Cutting an octagonal prism into fragments: lower bounds in the attractive Hubbard model

The 16 sites have one orbital each, and the 24 bonds are 1–2–…–8, 9–10–…–16, 1–8, 1–9, 2–10, 3–11, 4–12, 5–13, 6–14, 7–15, 8–16 and 9–16. The Hamiltonian is H = −t Σ hᵢⱼ + U Σ nᵢ↑nᵢ↓, where hᵢⱼ = Σσ (c†ᵢσ cⱼσ + h.c.) hops along a bond. Here t = 1 and U = −6, so energies are in units of t.

We bound E₀, the lowest energy of this finite lattice model with 14 electrons, using interacting pieces of at most six sites.

Bounds are rounded outwards (lower ones down, upper ones up). Gaps and percentages come from the printed numbers.

From above, the best determinant found gives −48.560 and a matrix-product state of bond dimension 200 gives E₀ ≤ −50.311, with a hopping energy of −14.6. For a lower bound, put xᵢ = nᵢ − 1 and qᵢ = xᵢ²/2. Since Σxᵢ = −2, the on-site terms equal −6Σqᵢ + 6, and any multiple μ(Σxᵢ + 2) can be subtracted. If H is cut into pieces, E₀ is at least the sum of their lowest eigenvalues, each taken over all electron numbers N and spins S (Anderson's bound).

Start with the squares. Each term is shared equally among those of the eight pieces that contain it. Here μ = −0.6, which leaves a constant of 7.2. Like pieces share a row.

piece | how many | N, S | energy ≥
−(h₁₂ + h₉,₁₀) − 0.5(h₁₉ + h₂,₁₀) − 3(q₁ + q₂ + q₉ + q₁₀) + 0.3(x₁ + x₂ + x₉ + x₁₀) | 8 | 4, 0 | −8.046

So E₀ ≥ 7.2 − 8×8.046 = −57.168.

The next table tunes the shares, then adds a free-electron piece that spans the whole graph (its minimum is −Σ|one-electron levels|), and then lets overlapping pieces trade terms Sᵢ·Sⱼ, xᵢxⱼ and longer hops that cancel in the sum. Each entry has its own tuned μ.

pieces | how many | sites in each | equal | tuned | free piece | trades | gap/hopping energy | seconds
bonds | 24 | 2 | −67.96 | −67.96 | −60.85 | −60.85 | 72% | 0.2
stars (a site and its neighbours) | 16 | 4 | −57.51 | −54.40 | −54.40 | −54.29 | 27% | 0.2
connected triples | 48 | 3 | −61.04 | −59.14 | −57.73 | −57.34 | 48% | 0.3
squares | 8 | 4 | −57.06 | −57.06 | −56.72 | −56.46 | 42% | 0.2
connected sets of four | 88 | 4 | −59.33 | −54.34 | −54.34 | −53.80 | 24% | 2.0
fused squares (joined in pairs where they share a bond) | 8 | 6 | −53.51 | −52.27 | −52.27 | −52.18 | 13% | 3.0
bonds with all their neighbours | 24 | 6 | −54.17 | −52.25 | −52.25 | −52.00 | 12% | 11

For the bonds with all their neighbours, the three steps remove 50%, 0% and 6% of the equal shares' gap.

Here is a whole certificate on the bonds with all their neighbours, with the shares from the column “tuned” rounded. Here μ = −0.28, which leaves a constant of 6.56. Copies are images under the symmetries of H. A piece's slack is its mean in the symmetry-averaged trial state less its bound.

piece | copies | N, S | energy ≥ | slack
−0.05(h₁₂ + h₃₄) − 0.12h₂₃ − 0.04(h₂,₁₀ + h₃,₁₁) − 0.02h₁₀,₁₁ − 0.03(q₁ + q₄) − 0.6(q₂ + q₃) − 0.06(q₁₀ + q₁₁) + 0.01(x₁ + x₄) + 0.02(x₂ + x₃) | 16 | 4, 0 | −0.842 | 0.038
−0.38(h₁₂ + h₂₃ + h₉,₁₀ + h₁₀,₁₁) − 0.12(h₁₉ + h₃,₁₁) − 0.6h₂,₁₀ − 0.5(q₁ + q₃ + q₉ + q₁₁) − 3.62(q₂ + q₁₀) + 0.06(x₁ + x₃ + x₉ + x₁₁) + 0.1(x₂ + x₁₀) | 8 | 4, 0 | −5.688 | 0.186

So E₀ ≥ 6.56 − 16×0.842 − 8×5.688 = −52.416. The slacks of all copies add up to 2.096, which is this certificate's gap up to rounding, and 71% of that lies in the piece on {1, 2, 3, 9, 10, 11} and its images. The best entry in the table of all the cuts gives −52.00 ≤ E₀ ≤ −50.311.